Pairing of 19 active electrons in levels of a periodic 6×6 tight-binding lattice: quasi-spin bounds

Above four frozen levels, the model keeps five levels at ε = 0, 1, 2, 3, 4 (in model units), with room for 10, 4, 4, 4, 1 time-reversed pairs. Of the 19 electrons, one in level 2 stays unpaired (seniority 1), and its fixed energy 1 is left out. With p_j pairs in level j, and S₊ = Σ S_j₊ creating a pair in any state,
H = 2 p₂ + 4 p₃ + 6 p₄ + 8 p₅ − G S₊S₋, G = 0.1.
Bound the lowest energy E in this sector.

Bounds are rounded outwards (lower ones down, upper ones up), and the terms that go into them to the safe side. Gaps come from the printed numbers, unless stated otherwise.

Blocking leaves Ω = 10, 3, 4, 4, 1 places for 9 pairs. The levels are quasi-spins 5, 3/2, 2, 2, 1/2, with S_j₊S_j₋ = p_j(Ω_j − p_j + 1). The Fermi sea p = (9, 0, 0, 0, 0) gives E ≤ 0 − 0.1·(9·2) = −1.8. The total quasi-spin is ≤ 11, so its Casimir gives S₊S₋ ≤ 9·14 = 126 and E ≥ 0 − 0.1·126 = −12.6. The state φ that attains 126 fills each level to 9/22, and has energy (9/22)·54 − 12.6 ≤ 9.491.

Schur complement. The state φ draws 9 of 22 places without replacement, so its energy variance is (9·13/21)·[284/22 − (54/22)²] ≤ 38.3554. Orthogonal to φ the quasi-spin is ≤ 10, so S₊S₋ ≤ 8·13 and H ≥ 0 − 0.1·104 = −10.4. With φ's energy rounded down, the lower root of (9.4909 − E)(−10.4 − E) = 38.3554 gives E ≥ −12.171.

Barta. No off-diagonal element of H is positive, so E is at least the least local energy Hψ/ψ of any ψ > 0. With the amplitude Π x_j^p_j on each placement of the 9 pairs, Hψ/ψ = Σ 2ε_j p_j − G[9 + (Σ p_j/x_j)(Σ (Ω_j − p_j) x_j)]. For x = 1, 0.303, 0.266, 0.187, 0.141, the five lowest of the 186 fillings p and the highest are
(0, 3, 1, 4, 1): 42 − 0.1·(9 + 42.14297·10.798) ≥ −4.406
(9, 0, 0, 0, 0): 0 − 0.1·(9 + 9·3.862) ≥ −4.376
(0, 3, 4, 1, 1): 36 − 0.1·(9 + 37.3784·10.561) ≥ −4.376
(0, 3, 2, 3, 1): 40 − 0.1·(9 + 40.5548·10.719) ≥ −4.371
(0, 3, 4, 2, 0): 34 − 0.1·(9 + 35.6338·10.515) ≥ −4.369
(4, 0, 0, 4, 1): 32 − 0.1·(9 + 32.4826·7.973) ≥ 5.201
So E ≥ −4.406.

Two-level pieces. Write H as a sum of four pieces, each with one step of the spectrum and a share of G, so that E is at least the sum of their minima. With q pairs above level k, a piece is tridiagonal in q, for two quasi-spins that Perron–Frobenius makes maximal.
k | piece | quasi-spins | q | lowest ≥
1 | 2 q − 0.063 S₊S₋ | 5, 6 | 0 to 9 | −2.1405
2 | 2 q − 0.0368 S₊S₋ | 13/2, 9/2 | 0 to 9 | −2.0006
3 | 2 q − 0.0001 S₊S₋ | 17/2, 5/2 | 0 to 5 | −0.0082
4 | 2 q − 0.0001 S₊S₋ | 21/2, 1/2 | 0 to 1 | −0.0118
Piece 3 has diagonal (−0.0081, 1.9915, 3.9915, 5.9919, 7.9927, 9.9939) and off-diagonal −0.0001·(√405, √640, √693, 24, √325). Shifted by 0.0082, its pivots are 0.000100, 1.96, 4.00, 6.00, 8.00, 10 > 0.
Piece 4 has diagonal (−0.0117, 1.9887) and off-diagonal −0.0001·(√117). Shifted by 0.0118, its pivots are 0.000100, 2.0 > 0.
Summing all four, E ≥ −4.162.

Cauchy–Schwarz. With weights w = 0.589, 0.202, 0.12, 0.075, 0.014 of sum 1, S₊S₋ ≤ Σ S_j₊S_j₋/w_j, so H ≥ Σ f_j(p_j) with convex f_j:
f₁ = −(0.1/0.589) p(11 − p), increments −1.698, −1.358, −1.019, −0.679, …, 1.358
f₂ = 2 p − (0.1/0.202) p(4 − p), increments 0.515, 1.505, 2.495
f₃ = 4 p − (0.1/0.12) p(5 − p), increments 0.667, 2.333, 4.000, 5.667
f₄ = 6 p − (0.1/0.075) p(5 − p), increments 0.667, 3.333, 6.000, 8.667
f₅ = 8 p − (0.1/0.014) p(2 − p), increments 0.857
The 9 smallest increments end at 0.667 (next: 0.667) and give p = (7, 1, 1, 0, 0), so E ≥ −4.7539 + 0.5148 + 0.6666 + 0 + 0 ≥ −3.573.

The projected BCS state (S₁₊ + 0.25 S₂₊ + 0.12 S₃₊ + 0.074 S₄₊ + 0.054 S₅₊)⁹|blocked⟩/9! has a squared norm of about 26.2, the t⁹ coefficient of (1 + t)¹⁰ (1 + 0.0625 t)³ (1 + 0.0144 t)⁴ (1 + 0.005476 t)⁴ (1 + 0.002916 t). It has ⟨p⟩ ≈ 8.21, 0.528, 0.180, 0.0697, 0.00933 and, from unrounded values, Σ 2ε_j⟨p_j⟩ ≤ 2.26755 and ⟨S₊S₋⟩ ≥ 52.89833, so E ≤ 2.26755 − 0.1·52.89833 ≤ −3.0222. Barta's least and greatest local energies Hψ/ψ for a converged ψ > 0 (186 components, 30 ms) give −3.0449 ≤ E ≤ −3.0448, with ⟨p⟩ ≈ 8.23, 0.520, 0.169, 0.0708, 0.00958. That upper bound is a gain of 1.2448 on the sea, of which this projected state misses 1.8%.

The column G = 0.1 gives the gap from each lower bound above to −3.0448, as a share of that gain. The other two use their own gains, and retuned, unrounded bounds.
method | G = 0.025 | G = 0.1 | G = 0.4 | time
Casimir | 6198% | 768% | 71% | <1 ms
Schur | 8772% | 733% | 46% | <1 ms
Barta | 292% | 109% | 6.0% | 70 ms
two-level pieces | 106% | 90% | 5.8% | 70 ms
Cauchy–Schwarz | 0.35% | 42% | 35% | 0.1 s